Exactly solvable pieces for the spin-1 Heisenberg model on a six-coordinated hexagonal net, J = (1, 1, 1)

Spins 1 sit on an infinite six-coordinated hexagonal net. Its 3D cell has six sites (A1 to A6), and A1(0,0,1) is A1 shifted by (0,0,1) cells. Each cell's 18 bonds form three symmetry classes:
class 1, J₁ = 1: A1–A1(0,0,1), A2–A2(0,0,1), A3–A3(0,0,1), A4–A4(0,0,1), A5–A5(0,0,1), A6–A6(0,0,1) (making chains)
class 2, J₂ = 1: A1–A3, A1–A3(0,0,1), A2–A5, A2–A5(0,0,−1), A4–A6(1,0,0), A4–A6(1,0,−1) (making chains)
class 3, J₃ = 1: A1–A2, A1–A4(0,0,1), A2–A4, A3–A5(0,−1,−1), A3–A6(0,−1,0), A5–A6 (making chains)
H = Σ J Sᵢ·Sⱼ counts each bond once, with ħ = 1. Bound the ground-state energy per site, e.

Decimal bounds are rounded outwards (lower ones down, upper ones up). Gaps and percentages come from the printed numbers.

Let cₖ be the mean of ⟨S·S⟩ over class k. The classes have 1, 1 and 1 bonds per site, so e = c₁ + c₂ + c₃. An operator inequality on a small piece, averaged over its symmetry copies, constrains c₁, c₂ and c₃ in any state. Minimizing e under such constraints gives a lower bound. A piece's sites are numbered as listed, and a sum of spins shares its letter with its quantum number.

Single bonds allow −2 ≤ c₁, c₂, c₃ ≤ 1, so e ≥ −6, with the optimum c = (−2, −2, −2).

Stars.
(a) On the six-arm star {A1, A2, A3, A1(0,0,1), A1(0,0,−1), A3(0,0,1), A4(0,0,1)}, K = S₂+…+S₇ and T = S₁+K give S₁·K = (1/2)T(T+1) − (1/2)K(K+1) − 1, with minimum −7 at (K, T) = (6, 5) (next −6 at (5, 4), then −5 at (4, 3)). Its bonds 1–4, 1–5 (class 1), 1–3, 1–6 (class 2) and 1–2, 1–7 (class 3) give 2c₁ + 2c₂ + 2c₃ ≥ −7, which the last optimum's −12 violates.
By (a), e = (1/2)(2c₁ + 2c₂ + 2c₃) ≥ −7/2, now at c = (−3/2, −1, −1).

Simplices.
(b) On the triangle {A1, A3, A3(0,0,1)}, T = S₁+S₂+S₃ gives S₁·S₂ + S₁·S₃ + S₂·S₃ = (1/2)T(T+1) − 3, with minimum −3 at T = 0 (next −2 at 1, then 0 at 2). Its bonds 2–3 (class 1) and 1–2, 1–3 (class 2) give c₁ + 2c₂ ≥ −3, which the last optimum's −7/2 violates.
They gain nothing, as c = (−1, −1, −3/2) has the same energy and satisfies the earlier ones and the one inequality kept for these pieces.

Complete multipartite pieces.
(c) On the square {A1, A3, A1(0,0,−1), A3(0,0,1)} (opposite corners first), K = S₁+S₂, L = S₃+S₄ and T = K+L give K·L = (1/2)T(T+1) − (1/2)L(L+1) − (1/2)K(K+1), with minimum −6 at (K, L, T) = (2, 2, 0) (next −5 at (2, 2, 1)). Its bonds 1–3, 2–4 (class 1) and 1–4, 2–3 (class 2) give 2c₁ + 2c₂ ≥ −6, which the last optimum's −4 satisfies.
They gain nothing, as c = (−1, −1, −3/2) still satisfies all 4 inequalities kept for these pieces. The others aren't listed here.

Pieces with weighted inner bonds.
(d) On the 7-site piece {A1, A2, A4(0,0,1), A3, A1(0,0,−1), A1(0,0,1), A3(0,0,1)}, K = S₄+S₅, L = S₆+S₇, M = S₂+S₃+K+L and T = S₁+M give 2S₁·M + S₆·S₇ + S₄·S₅ = T(T+1) − M(M+1) + (1/2)L(L+1) + (1/2)K(K+1) − 6, with minimum −12 at (K, L, M, T) = (1, 1, 4, 3), (1, 2, 5, 4) and (2, 2, 6, 5) (next −11 at (0, 1, 3, 2) and (0, 2, 4, 3)), up to swapping like groups of sites. Its bonds 1–5, 1–6 (class 1), 1–4, 1–7, 4–5, 6–7 (class 2) and 1–2, 1–3 (class 3), counted with their weights, give 4c₁ + 6c₂ + 4c₃ ≥ −12, which the last optimum's −16 violates.
The new optimum also rests on a piece of an earlier kind.
(e) On the four-arm star {A1, A2, A1(0,0,1), A1(0,0,−1), A4(0,0,1)}, K = S₂+S₃+S₄+S₅ and T = S₁+K give S₁·K = (1/2)T(T+1) − (1/2)K(K+1) − 1, with minimum −5 at (K, T) = (4, 3) (next −4 at (3, 2), then −3 at (2, 1)). Its bonds 1–3, 1–4 (class 1) and 1–2, 1–5 (class 3) give 2c₁ + 2c₃ ≥ −5, which the last optimum's −5 just meets.
By (e) and (d), e = (1/6)(2c₁ + 2c₃) + (1/6)(4c₁ + 6c₂ + 4c₃) ≥ −5/6 − 2 = −17/6, now at c = (−4/3, −1/3, −7/6).

Trial states give upper bounds.
Point the spins in a plane, with A1 at 0°, A2 at 175°, A3 at 260°, A4 at 345°, A5 at 280°, A6 at 90°, and turn them by 0°, 0° and 205° per cell along the three axes. Then c₁ = cos 155°, c₂ = (1/2)cos 100° + (1/2)cos 105° and c₃ = (2/3)cos 170° + (1/3)cos 175°, so e ≤ −2.1111.
Put A2 and A6 down and A1, A3, A4 and A5 up, reversing with each step along the third axis. Then 6 of 6, 3 of 6 and 6 of 6 bonds are antiparallel, so c = (−1, 0, −1) and e ≤ −2.
On each antiparallel bond, with i up and j down, now apply exp(−2iθ SˣᵢSʸⱼ), and write s = sin θ, u = cos θ. These gates commute, and a partner of spin S shortens a site's mean spin by u^(2S). Summing 2S over a site's partners gives m = 10. With g = uᵐ⁻¹, a gated bond's ⟨S·S⟩ is multiplied by gᵢgⱼ + s(gᵢ + gⱼ), and any other's by u^(2S) for each partner that its ends don't share:
  c₁ = −u¹⁸ − 2su⁹
  c₂ = (1/2)u¹² − (1/2)u¹⁸ − su⁹
  c₃ = −u¹⁸ − 2su⁹
At s = 0.12, c ≈ (−1.10245, −0.09290, −1.10245) and e ≤ −2.2978.

Each row keeps the pieces above it, except in the last column. Gaps run from the exact fractions above to the −2.2978 of the gated state, relative to its magnitude.
pieces added | inequalities kept for these pieces (the strongest for each left side) | e ≥ | gap | e ≥ from these and single bonds
single bonds | 6 | −6.0000 | 161% | −6.0000
stars | 16 | −3.5000 | 52% | −3.5000
simplices | 1 | −3.5000 | 52% | −4.5000
complete multipartite pieces | 4 | −3.5000 | 52% | −4.5000
pieces with weighted inner bonds | 58 | −2.8334 | 23% | −2.9000
The last column also rests on:
  2c₁ + 4c₃ ≥ −8, from equal weights on the complete bipartite graph of 2 + 3 sites {A1, A4, A2, A1(0,0,−1), A4(0,0,1)}
  2c₁ + 3c₂ + 4c₃ ≥ −9, from weights 2 (1–2, 1–3, 1–4, 1–5) and 1 (4–5) on the 5-site piece {A1, A2, A4(0,0,1), A3, A1(0,0,−1)}
  3c₁ + 2c₂ + 2c₃ ≥ −7, from weights 1 (1–2, 1–3, 1–4, 1–5, 1–6, 1–7, 6–7) on the 7-site piece {A1, A2, A1(0,0,1), A1(0,0,−1), A4(0,0,1), A3, A3(0,0,1)}
  for simplices, e = (1/2)c₁ + c₃ + (1/2)(c₁ + 2c₂) ≥ −1 − 2 − 3/2 = −9/2
  for complete multipartite pieces, e = (1/2)c₂ + (1/4)(2c₁ + 2c₂) + (1/4)(2c₁ + 4c₃) ≥ −1 − 3/2 − 2 = −9/2
  for pieces with weighted inner bonds, e = (1/10)(2c₁ + 3c₂ + 4c₃) + (1/5)(3c₁ + 2c₂ + 2c₃) + (1/20)(4c₁ + 6c₂ + 4c₃) ≥ −9/10 − 7/5 − 3/5 = −29/10
Of the inequalities kept in all rows together, 71 aren't printed above, as no bound in the table needs them.

So −2.8334 ≤ e ≤ −2.2978. The gated state leaves slack 0.5902 in (e) and 2.6230 in (d). Multiplied by 1/6 and 1/6, that is 18% and 82% of the gap of 0.5356. With e ≤ −2.2978, single bonds and the lettered inequalities force −1.405 ≤ c₂ ≤ 0.203; c₃ ≤ 0.203.

Varying J₂ alone also uses:
  2c₁ + 4c₂ + 2c₃ ≥ −7, from weights 1 (1–2, 1–3, 1–4, 1–5, 1–6, 1–7, 4–5, 6–7) on the 7-site piece {A1, A2, A4(0,0,1), A3, A1(0,0,−1), A1(0,0,1), A3(0,0,1)}
The bound is then a broken line:
J₂ | optimal c | e ≥
0 to 3/2 | (−4/3, −1/3, −7/6) | −5/2 − (1/3)J₂
3/2 to 2 | (−1/2, −1, −1) | −3/2 − J₂